Weighted clusters for the spin-1/2 XY model on the plaquette square lattice, J = (1, 0.6), Δ = 0

Spins 1/2 sit on the infinite plaquette square lattice. Its 2D cell has four sites (A1 to A4), and A2(0,−1) is A2 shifted by (0,−1) cells. Each cell's eight bonds form two symmetry classes:
class 1, J₁ = 1: A1–A2, A1–A4, A2–A3, A3–A4 (making squares)
class 2, J₂ = 0.6: A1–A2(0,−1), A1–A4(−1,0), A2–A3(−1,0), A3–A4(0,1) (making squares)
H = Σ J (SˣᵢSˣⱼ + SʸᵢSʸⱼ + Δ SᶻᵢSᶻⱼ) counts each bond once, with Δ = 0 and ħ = 1. Bound the ground-state energy per site, e.

Bounds are rounded outwards (lower ones down, upper ones up). Unless stated otherwise, gaps and percentages come from the printed numbers.

Let t₁, t₂ be the means of ⟨SˣSˣ + SʸSʸ⟩ over each class and z₁, z₂ those of ⟨SᶻSᶻ⟩ over each class. Then e = t₁ + 0.6 t₂. One bond splits by its total Sᶻ, with levels −0.5, 0.5, 0 in class 1; −0.3, 0.3, 0 in class 2. Term by term, e ≥ −0.5 − 0.3 = −0.8000.

Any state bounds e from above. These repeat a unit along the given cell vectors, perhaps with commuting or disjoint gates on top, so that interval arithmetic can evaluate them on the infinite lattice.
optimized unit | repeated by | e ≤
four unentangled spins | (1,0) (0,1) | −0.4 + 10⁻⁶
four spins with 8 commuting gates exp(−iθSᶻSᶻ), one a bond, in local axes | (1,0) (0,1) | −0.4350
one 16-site cluster | (2,0) (0,2) | −0.4367
one 16-site cluster joined by three 4-site gates | (2,0) (1,−2) | −0.4410

For Anderson's cluster bound, spread one cell's total couplings, 4 for t₁, 2.4 for t₂, 0 for z₁ and 0 for z₂, over the matching terms in a cluster, to make an operator W. Averaged over its symmetry copies, ⟨W⟩ = 4e in the ground state, so e ≥ λ/4 for its lowest eigenvalue λ. The weights can be tuned, and other terms added with weights that cancel over equivalent places, since neither changes that average. These are six of 50 clusters tried with tuned weights, each the best trade-off of bound and simplicity in its size range, except V, picked as a weaker contrast:
I, A1 with its four neighbours and one further site: A1, A2, A4, A3, A2(0,−1), A4(−1,0)
II, a class-1 bond with its six neighbours: A1, A2, A3(−1,0), A4(−1,0), A3, A4, A1(0,1), A2(0,−1)
III, A1 with its four neighbours and five further sites: A1, A2, A4, A3, A2(0,−1), A4(−1,0), A3(−1,0), A3(0,−1), A1(1,0), A1(0,1)
IV, a square with its eight neighbours: A1, A2, A3(−1,0), A4(−1,0), A1(0,1), A2(0,−1), A3(−1,−1), A4(−1,1), A3, A4, A1(−1,0), A2(−1,0)
V, a class-2 square with its eight neighbours: A1, A2(0,−1), A3(−1,−1), A4(−1,0), A2, A4, A1(−1,0), A1(0,−1), A3(−1,0), A3(0,−1), A2(−1,−1), A4(−1,−1)
VI, A1 with its four neighbours and nine further sites: A1, A2(0,−1), A4(−1,0), A3(−1,−1), A2, A4, A3, A3(−1,0), A3(0,−1), A1(−1,0), A1(0,−1), A2(−1,−1), A4(−1,−1), A1(−1,−1)

The table has certified lower bounds on e, with the number of free weights in brackets. The gap is from a row's best bound to the best trial state's energy, relative to that energy's magnitude, 0.4410.
cluster | sites | bonds by class | equal weights | tuned weights | added pair terms | added four-site terms | gap | seconds
I | 6 | 4+2 | −0.5055 | −0.4917 (2) | −0.4906 (4) | −0.4906 (6) | 11% | 0.3
II | 8 | 5+4 | −0.4932 | −0.4734 (8) | −0.4729 (14) | −0.4729 (83) | 7.2% | 0.8
III | 10 | 6+6 | −0.4911 | −0.4663 (8) | −0.4622 (28) | not run | 4.8% | 2
IV | 12 | 8+8 | −0.4845 | −0.4607 (8) | −0.4590 (16) | not run | 4.1% | 4
V | 12 | 8+8 | −0.4810 | −0.4644 (2) | none free | not run | 5.3% | 1
VI | 14 | 12+8 | −0.4706 | −0.4595 (6) | −0.4563 (28) | not run | 3.5% | 10
On VI, tuned weights close 38% of the gap from −0.4706 and added pair terms 11%.

Number the sites of IV from 1 to 12. Each row's terms share its weight evenly.
for | terms | equal weight | mean in a ground state of that W | tuned weight
t₁ | 1–2, 3–4 | 1 | −0.300 | 2.6
t₁ | 1–10, 2–9, 3–12, 4–11 | 2 | −0.308 | 1.7
t₁ | 9–10, 11–12 | 1 | −0.358 | −0.3
t₂ | 1–4, 2–3 | 0.6 | −0.228 | 1.7
t₂ | 1–6, 2–5, 3–8, 4–7 | 1.2 | −0.241 | 0.8
t₂ | 5–8, 6–7 | 0.6 | −0.396 | −0.1
z₁ | 1–2, 3–4 | 0 | −0.069 | −1
z₁ | 1–10, 2–9, 3–12, 4–11 | 0 | −0.081 | 0.4
z₁ | 9–10, 11–12 | 0 | −0.120 | 0.6
z₂ | 1–4, 2–3 | 0 | −0.028 | −0.6
z₂ | 1–6, 2–5, 3–8, 4–7 | 0 | −0.041 | 0.5
z₂ | 5–8, 6–7 | 0 | −0.150 | 0.1
Equal weights let t₂ be −0.396 on 5–8 but −0.228 on the equivalent 1–4. Tuning gives these two terms the weights −0.050 and 0.85, and both means become −0.264 in a mixture of the tuned W's lowest states. For total Sᶻ = 0, 1, 2, 3, 4, W's lowest levels are −1.8432, −1.8267, −1.7715, −1.6408, −1.3886, and no other sector goes below the least of them. With these rounded weights, interval Cholesky factorization proves W ≥ −1.8432, so e ≥ −0.4608. The table's −0.4607 comes from a separate certificate, with the weights tuned to seven decimals.

That optimum still tells apart operators that the lattice makes equivalent. Added terms equalize the sets (a), (b) and (c) in turn, each the best of up to four tried, using three of the eight further free weights.
set | added terms | mean just before its turn | weight
(a) | SˣSˣ + SʸSʸ on 1–12, 2–11, 3–10, 4–9 | −0.230 | 0.13
(a) | SˣSˣ + SʸSʸ on 5–10, 6–9, 7–12, 8–11 | −0.262 | −0.13
(b) | SˣSˣ + SʸSʸ on 1–3, 2–4 | 0.246 | −0.49
(b) | SˣSˣ + SʸSʸ on 5–9, 6–10, 7–11, 8–12 | 0.260 | 0.49
(c) | SˣSˣ + SʸSʸ on 1–8, 2–7, 3–6, 4–5 | −0.232 | 0.09
(c) | SˣSˣ + SʸSʸ on 5–12, 6–11, 7–10, 8–9 | −0.254 | −0.09
The twelve earlier weights are now 1.34, 3.03, −0.37, 0.93, 1.64, −0.17, 0.7, −1.34, 0.64, 0.34, −0.49, 0.15. With this rounding, W ≥ −1.8368, so e ≥ −0.4592, a gain of 0.0016. With unrounded weights, the three steps bring 38%, 50% and 12% of the gain. The table's −0.4590 comes from a separate certificate, with all 16 free weights tuned to seven decimals.

The best lower bound is the table's entry for VI with added pair terms, whose certificate isn't printed. So −0.4563 ≤ e ≤ −0.4410, which is 0.0410 to 0.0563 below the unentangled state's −0.4. Quantum Monte Carlo on 1024 sites at temperature 1/40 gives an uncertified −0.4438 ± 0.0002, 82% of the way from the lower bound to the upper.
uncertified mean | optimum of cluster VI | best trial state | difference × coefficient in e
t₁ | −0.3007 | −0.2942 | 0.0065
t₂ | −0.2594 | −0.2447 | 0.0088
z₁ | −0.0610 | −0.0571 | 0.0000
z₂ | −0.0344 | −0.0273 | 0.0000
The last column adds up to 0.0153, which is cluster VI's gap.

Retuning cluster IV, without added terms, at other values of Δ gives these bounds, beside its uncertified means:
Δ | e ≥ | t₁ | t₂ | z₁ | z₂
−0.6 | −0.4186 | −0.29 | −0.27 | −0.04 | −0.03
−0.4 | −0.4308 | −0.29 | −0.27 | −0.05 | −0.03
−0.2 | −0.4446 | −0.30 | −0.27 | −0.06 | −0.03
0.2 | −0.4792 | −0.30 | −0.26 | −0.07 | −0.04
0.4 | −0.5005 | −0.31 | −0.25 | −0.09 | −0.05
0.8 | −0.5549 | −0.30 | −0.22 | −0.12 | −0.07
Used as a trial state at another Δ, the original ground state has energy e + (z₁ + 0.6 z₂)(Δ), which can't be below that row's bound. Since e ≤ −0.4410, Δ = 0.8 gives z₁ + 0.6 z₂ ≥ (−0.5549 + 0.4410)/0.8 ≥ −0.143 and Δ = −0.6 gives z₁ + 0.6 z₂ ≤ (−0.4186 + 0.4410)/(−0.6) ≤ −0.037.